Four estimates tested against bounds for the spin-3/2 XXZ model on a star with three arms

The bonds ⟨ij⟩ are 1–2, 1–3, 1–4. H = Σ J [SᵢˣSⱼˣ + SᵢʸSⱼʸ + Δ SᵢᶻSⱼᶻ], in the sector whose total Sᶻ is N below its maximum. On which side of the lowest eigenvalue E₀ do the usual estimates from three moments of a state φ fall?
  (a) N = 4; J = 4; Δ = −1/2; φ is built from a configuration of lowest energy
  (b) N = 4; J = 4; Δ = 1/2; φ is built from a configuration of lowest energy

Bounds are rounded outwards (lower ones down, upper ones up), while estimates and Ritz values are rounded to the nearest. Percentages come from the rounded numbers as printed.

(a) Turn site 1 by π about z, which reverses the sign of the transverse terms (Marshall). Label each site by its number m of steps down from Sᶻ = 3/2, and write each coefficient as ψ times the root of the product of the binomial coefficients C(3, m). No off-diagonal element is positive, so by Perron–Frobenius some ground state is nonnegative and has every symmetry. Up to the site permutations (2 3 4) and (2 3), the amplitudes (with their weights) are ψ₁ on 3100 (9), ψ₂ on 2200 (27), ψ₃ on 2110 (81), ψ₄ on 1300 (9), ψ₅ on 1210 (162), ψ₆ on 1111 (81), ψ₇ on 0310 (18), ψ₈ on 0220 (27), ψ₉ on 0211 (81). The weight w counts the configurations that share an amplitude, times that product. H is symmetric for the squared norm Σ wψ², and ⟨H⟩ = Σ wψ(Hψ)/Σ wψ². On the amplitudes, H acts as
  (Hψ)₁ = (21/2)ψ₁ − 12ψ₂ − 36ψ₃
  (Hψ)₂ = −4ψ₁ + (5/2)ψ₂ − 4ψ₄ − 24ψ₅
  (Hψ)₃ = −4ψ₁ + (5/2)ψ₃ − 16ψ₅ − 12ψ₆
  (Hψ)₄ = −12ψ₂ − (3/2)ψ₄ − 12ψ₇
  (Hψ)₅ = −4ψ₂ − 8ψ₃ − (3/2)ψ₅ − 2ψ₇ − 4ψ₈ − 6ψ₉
  (Hψ)₆ = −12ψ₃ − (3/2)ψ₆ − 12ψ₉
  (Hψ)₇ = −6ψ₄ − 18ψ₅ − (3/2)ψ₇
  (Hψ)₈ = −24ψ₅ − (3/2)ψ₈
  (Hψ)₉ = −12ψ₅ − 12ψ₆ − (3/2)ψ₉

φ = (0, 0, 0, 1, 0, 0, 0, 0, 0) has Hφ = (0, −4, 0, −3/2, 0, 0, −6, 0, 0) and H²φ = (48, −4, 0, 489/4, 28, 0, 18, 0, 0). Its means of H, H² and H³ are (−27/2)/9, (4401/4)/9, (−25299/8)/9, so its energy is η = −3/2, with variance σ² = 120 and third central moment κ = 192. In the span of φ and Hφ, the Ritz values are η + y ± √(y² + σ²) with y = κ/(2σ²), here −7/10 ± √(16/25 + 120) ≈ −11.684, 10.284, and φ's squared overlap with the lower state is p = [1 + y/√(y² + σ²)]/2 ≈ 0.536.

For any positive ψ, the lowest level is a weighted average of the entry-by-entry ratios Hψ/ψ, as the overlap of ψ with that nonnegative ground state shows. So the least ratio is a lower bound (Barta), while ⟨H⟩ is an upper bound. ψ = (57, 44, 44, 38, 38, 38, 36, 36, 36) gives Hψ = (−3027/2, −1182, −1182, −1017, −1017, −1017, −966, −966, −966), with ratios of about −26.55, −26.86, −26.86, −26.76, −26.76, −26.76, −26.83, −26.83, −26.83. The least gives E₀ ≥ −591/22 ≥ −26.8637, and ⟨H⟩ = (−1552851/2 − 1404216 − 4212648 − 347814 − 6260652 − 3130326 − 625968 − 938952 − 2816856)/(29241 + 52272 + 156816 + 12996 + 233928 + 116964 + 23328 + 34992 + 104976) ≤ −26.7975.

Hence −26.8637 ≤ E₀ ≤ −26.7975, a gap of 0.26% of the trial energy's depth below the best unsymmetrized configuration (at −3/2). Numerically (uncertified) E₀ ≈ −26.7976, so the lower bound has over 99% of the slack.

Set against that enclosure, the estimates from φ (with the Ritz values and p unrounded) are
  Weinstein, η − σ: −12.454, above E₀
  Temple, η − σ²/(β − η) with the upper Ritz value for β: −11.684, above E₀
  Davidson, which multiplies the lower Ritz value's gain on η by 2 − p: −16.405, above E₀
  connected moments, η − σ⁴/κ: −76.500, below E₀
Temple's formula has returned the lower Ritz value, an upper bound: it needs a β that is at most the second level. Weinstein's interval η ± σ always holds some level, but here not the lowest.

(b) Now
  (Hψ)₁ = −(21/2)ψ₁ − 12ψ₂ − 36ψ₃
  (Hψ)₂ = −4ψ₁ − (5/2)ψ₂ − 4ψ₄ − 24ψ₅
  (Hψ)₃ = −4ψ₁ − (5/2)ψ₃ − 16ψ₅ − 12ψ₆
  (Hψ)₄ = −12ψ₂ + (3/2)ψ₄ − 12ψ₇
  (Hψ)₅ = −4ψ₂ − 8ψ₃ + (3/2)ψ₅ − 2ψ₇ − 4ψ₈ − 6ψ₉
  (Hψ)₆ = −12ψ₃ + (3/2)ψ₆ − 12ψ₉
  (Hψ)₇ = −6ψ₄ − 18ψ₅ + (3/2)ψ₇
  (Hψ)₈ = −24ψ₅ + (3/2)ψ₈
  (Hψ)₉ = −12ψ₅ − 12ψ₆ + (3/2)ψ₉

φ = (1, 0, 0, 0, 0, 0, 0, 0, 0) has Hφ = (−21/2, −4, −4, 0, 0, 0, 0, 0, 0) and H²φ = (1209/4, 52, 52, 48, 48, 48, 0, 0, 0). Its means of H, H² and H³ are (−189/2)/9, (10881/4)/9, (−408213/8)/9, so η = −21/2, with σ² = 192 and κ = 1536. The Ritz values are −13/2 ± √(16 + 192) ≈ −20.922, 7.922, and p ≈ 0.639.

ψ = (49, 19, 19, 11, 11, 11, 9, 9, 9) gives Hψ = (−2853/2, −1103/2, −1103/2, −639/2, −639/2, −639/2, −501/2, −501/2, −501/2), with ratios of about −29.11, −29.03, −29.03, −29.05, −29.05, −29.05, −27.83, −27.83, −27.83. The least gives E₀ ≥ −2853/98 ≥ −29.1123, and ⟨H⟩ = (−1258173/2 − 565839/2 − 1697517/2 − 63261/2 − 569349 − 569349/2 − 40581 − 121743/2 − 365229/2)/(21609 + 9747 + 29241 + 1089 + 19602 + 9801 + 1458 + 2187 + 6561) ≤ −28.9302.

Hence −29.1123 ≤ E₀ ≤ −28.9302, a gap of 0.99% of the trial energy's depth below the best unsymmetrized configuration (at −21/2). Numerically E₀ ≈ −28.9355, so the lower bound has 97% of the slack.

Set against that enclosure, the estimates from φ (with the Ritz values and p unrounded) are
  Weinstein: −24.356, above E₀
  Temple: −20.922, above E₀
  Davidson: −24.688, above E₀
  connected moments: −34.500, below E₀